Weighted cluster bounds for the ionic Hubbard model on a chain with triangles and four sites per cell at n = 11/8

Spin-½ electrons move on an infinite one-dimensional lattice with sites A, B, C and D in each cell. Each cell's bonds, with the far end's cell offset in brackets, are of four types:
  α: A–C, A–C(1)
  β: B–C
  γ: B–D
  δ: C–C(1)
Coordination numbers are 2 for A and B, 5 for C, and 1 for D.

  H = −Σ_bonds t T_ij + Σ_sites [U d_i + ε n_i],

with T_ij = Σ_σ (c†_iσ c_jσ + h.c.), n_i = n_i↑ + n_i↓ and d_i = n_i↑ n_i↓. Here t = 1 and U = 2; ε = −1 on A; ε = 1 on B, C and D. There are n = 11/8 electrons per site, or 11/2 per cell, and e is the ground-state energy per site. How well do clusters of 2 to 7 sites, and stars, bound e from below?

Bounds are rounded outwards (lower ones down, upper ones up), and levels are rounded down unless marked “about”. Unless stated otherwise, gaps and percentages come from the printed numbers.

Single bonds. Sharing each site's terms equally among its bonds writes H − μ Σ n_i, with μ = 4.2, as a sum of two-site operators h.
  α, 2 per cell (1 = A, 2 = C): h = −T_12 + d_1 + 0.4 d_2 − 2.6 n_1 − 0.64 n_2. With N = 0 to 4 electrons the lowest levels are 0, −1.62 − 0.26√29 ≥ −3.0202, −5.3798, −4.16 − 0.04√914 ≥ −5.3693 and −5.08.
  β, 1 per cell (1 = B, 2 = C): h = −T_12 + d_1 + 0.4 d_2 − 1.6 n_1 − 0.64 n_2. The levels are 0, −1.12 − 0.04√769 ≥ −2.2293, −3.9957, −2.66 − 0.02√2581 ≥ −3.6761 and −3.08.
  γ, 1 per cell (1 = B, 2 = D): h = −T_12 + d_1 + 2 d_2 − 1.6 n_1 − 3.2 n_2. The levels are 0, −2.4 − 0.2√41 ≥ −3.6807, −6.3243, −5.7 − 0.1√109 ≥ −6.7441 and −6.6.
  δ, 1 per cell (1 = C, 2 = C): h = −T_12 + 0.4(d_1 + d_2) − 0.64(n_1 + n_2). The levels are 0, −1.64, −1.08 − 0.2√101 ≥ −3.0900, −2.52 and −1.76.
A cell has ⟨Σ n_i⟩ = 5.5, so e ≥ [2 × (−5.3798) − 3.9957 − 6.7441 − 3.09 + 4.2 × 5.5]/4 ≥ −0.3724.

Stars. Give each site its own terms, with μ = 2.8, and half of each of its bonds. Its neighbours then enter through a single orbital 2, with hopping ½√(Σt²).
  A: Σt² = 2 × 1², so h = −√0.5 T_12 + 2 d_1 − 3.8 n_1, with lowest level −6.0741 at N = 2.
  B: Σt² = 2 × 1², so h = −√0.5 T_12 + 2 d_1 − 1.8 n_1, with lowest level −2.9083 at N = 2.
  C: Σt² = 5 × 1², so h = −√1.25 T_12 + 2 d_1 − 1.8 n_1, with lowest level −3.6808 at N = 2.
  D: Σt² = 1², so h = −0.5 T_12 + 2 d_1 − 1.8 n_1, with lowest level −2.5332 at N = 2.
So e ≥ [−6.0741 − 2.9083 − 3.6808 − 2.5332 + 2.8 × 5.5]/4 = 0.0509.

Upper bounds come from trial states. Uncorrelated sites, filled at random so as to minimize just the on-site terms, have energy 1.125. A Hartree–Fock state (local spins up to 0.22, a net spin of 0.06 per site) gives e ≤ 0.4103. Matrix-product states of bond dimension 16, 40 and 100 give e ≤ 0.3844, 0.3747 and 0.3731. A gap is the distance from a lower bound to 0.3731, relative to the energy 1.125 − 0.3731 = 0.7519 gained over the uncorrelated sites.

Anderson's clusters. Averaging a ground state over the lattice's symmetries keeps its energy and gives equivalent terms equal means. So if a cluster operator h has the same total coefficient, for each type of term, as one cell of H − μ Σ n_i, then 4e − 5.5μ = ⟨h⟩, which is at least the lowest level λ of h over all sectors of particle number and Sᶻ. Each bound has its own best μ, and a cluster's means refer to a mixture of the lowest states of h with the right density. Several clusters (I, II, …) may share h, and then their λ add. In equal sharing, each of them counts once for every symmetric copy that it has per cell. The table gives the lower bound on e when each total is shared equally, and when the shares are optimized. Sites are named by position, so B1 is site B of cell 1.
row | sites | shape | bonds | largest sector | equal weights | optimized | gap | seconds
(a) | A0 C0 C1; B0 C0 D0 | triangle; path | 2α 1δ; 1β 1γ | 9 | 0.1374 | 0.1521 | 29% | 0.2
(b) | A0 B0 C0 C1; A0 B0 C0 D0 | triangle, one dangling site; path | 2α 1β 1δ; 1α 1β 1γ | 36 | 0.1282 | 0.2244 | 20% | 0.3
(c) | A0 B0 C0 D0; B0 C0 D0 C1 | path; path | 1α 1β 1γ; 1β 1γ 1δ | 36 | −0.1325 | −0.0718 | 59% | 0.2
(d) | A0 B0 C0 D0 C1 | triangle, two dangling sites | 2α 1β 1γ 1δ | 100 | 0.2744 | 0.2787 | 13% | 0.1
(e) | A0 B0 C0 D0 B1 C1 | triangle, three dangling sites | 2α 2β 1γ 1δ | 400 | 0.2338 | 0.2822 | 12% | 0.5
(f) | A0 C0 A1 B1 C1 D1 | triangle, three dangling sites | 3α 1β 1γ 1δ | 400 | 0.2314 | 0.2793 | 12% | 0.6
(g) | A0 C0 A1 B1 C1 D1 C2 | two triangles, two dangling sites | 4α 1β 1γ 2δ | 1225 | 0.3142 | 0.3353 | 5.0% | 0.9
With equal weights (b), (c), (e) and (f) each lose to some smaller cluster.

Number the sites as listed, from 1. Row (a) has bonds α 12 13, δ 23 in I and β 12, γ 13 in II. Its optimized weights, at μ = 2.81, round to
  h on I = −2(T_12 + T_13)/2 − T_23 + 2 d_1 + 1.26(d_2 + d_3)/2 − 3.81 n_1 − 1.5(n_2 + n_3)/2.
  h on II = −T_12 − T_13 + 2 d_1 + 0.74 d_2 + 2 d_3 − 1.81 n_1 − 0.31 n_2 − 1.81 n_3.
With 0, 1, 2, … electrons the lowest levels are about 0.00, −4.53, −8.04, −8.62, −8.838, −8.24, −7.36 on I; 0.00, −3.01, −5.35, −6.008, −6.009, −4.79, −3.12 on II. The proved minima give e ≥ [−8.8382 − 6.0089 + 2.81 × 5.5]/4 ≥ 0.1519. A separate certificate, not shown, has less rounded coefficients, and its own minima over all particle numbers give 0.1521.

Row (d) has bonds α 13 15, β 23, γ 24, δ 35. Its optimized weights, at μ = 3.11, round to
  h = −1.07 T_13 − 0.93 T_15 − T_23 − T_24 − T_35 + 2 d_1 + 2 d_2 + 1.56 d_3 + 0.44 d_5 + 2 d_4 − 4.11 n_1 − 2.11 n_2 − 1.37 n_3 − 0.74 n_5 − 2.11 n_4.
The levels are about 0.00, −4.90, −8.98, −12.05, −14.54, −15.46, −15.991, −15.989, −15.75, −14.53, −12.88. The proved minimum gives e ≥ [−15.9915 + 3.11 × 5.5]/4 ≥ 0.2783. A separate certificate with less rounded coefficients gives 0.2787.

Row (e) has bonds α 13 16, β 23 56, γ 24, δ 36. Its optimized weights, at μ = 3.02, round to
  h = −1.06 T_13 − 0.94 T_16 − 0.88 T_23 − 0.12 T_56 − T_24 − T_36 + 2 d_1 + 1.94 d_2 + 0.06 d_5 + 1.37 d_3 + 0.63 d_6 + 2 d_4 − 4.02 n_1 − 2.02 n_2 − 1.21 n_3 − 0.81 n_6 − 2.02 n_4.
The levels are about 0.00, −4.80, −8.74, −11.73, −14.11, −14.94, −15.43, −15.480, −15.482, −15.31, −14.94, −13.73, −12.16. The proved minimum gives e ≥ [−15.4816 + 3.02 × 5.5]/4 = 0.2821. A separate certificate with less rounded coefficients gives 0.2822.

Row (g) has bonds α 12 15 35 37, β 45, γ 46, δ 25 57. In its certificate, at μ = 3.06, h is the sum over rows of the coefficient times the average of the operators.
operators | equal share | mean at equal shares (uncertified) | optimized coefficient, rounded
T_ij on α bonds, total −2:
  T_12, T_37 | 1/2 | 0.40 | −0.84
  T_15, T_35 | 1/2 | 0.22 | −1.16
d_i on C, total 2:
  d_2, d_7 | 2/3 | 0.22 | 0.27
  d_5 | 1/3 | 0.24 | 1.73
n_i on C, total −2.06:
  n_2, n_7 | 2/3 | 1.16 | −0.5
  n_5 | 1/3 | 1.04 | −1.56
The terms that leave no choice add −T_45 − T_46 − (T_25 + T_57)/2 + 2(d_1 + d_3)/2 + 2 d_4 + 2 d_6 − 4.06(n_1 + n_3)/2 − 2.06 n_4 − 2.06 n_6.
The levels are about 0.00, −3.54, −6.71, −9.11, −11.29, −13.13, −14.55, −15.13, −15.43, −15.489, −15.489, −15.40, −15.22, −14.07, −12.48. The proved minimum gives e ≥ [−15.4887 + 3.06 × 5.5]/4 ≥ 0.3353. Equal weights let ⟨T_12⟩ exceed ⟨T_15⟩ by 0.18, and the optimum brings both to about 0.26.

Reweighting (g) gains 0.0211, or 36% of its gap at equal weights. By the unrounded bounds of separate runs, reweighting only T_ij gives 9% of that gain, only n_i gives 8% and only d_i gives 1%. Reweighting all but T_ij gives 72%, all but n_i gives 9% and all but d_i gives 27%.

The gap 0.0378 of (g) splits among the terms of H by the difference of their uncertified means:
term | coefficient per site | mean in the bound | in the best trial state | part of the gap
T_ij on α bonds | −0.5 | 0.2648 | 0.3307 | −0.0330
T_ij on β bonds | −0.25 | 1.1757 | 1.1403 | 0.0089
T_ij on γ bonds | −0.25 | 1.3028 | 1.2674 | 0.0089
T_ij on δ bonds | −0.25 | 0.9607 | 0.7830 | 0.0444
d_i on A | 0.5 | 0.9096 | 0.8870 | −0.0113
d_i on B | 0.5 | 0.2931 | 0.3070 | 0.0070
d_i on C | 0.5 | 0.2651 | 0.2628 | −0.0012
d_i on D | 0.5 | 0.3463 | 0.3509 | 0.0023
n_i on A | −0.25 | 1.9089 | 1.8854 | 0.0059
n_i on B | 0.25 | 1.1768 | 1.1986 | 0.0055
n_i on C | 0.25 | 1.1215 | 1.1144 | −0.0018
n_i on D | 0.25 | 1.2928 | 1.3017 | 0.0022

Result: 0.3353 ≤ e ≤ 0.3731, a gap of 5.0%. The lower bound comes from row (g), as worked above. The best mean-field energy found, 0.4103, is too high by 0.0372 to 0.0750.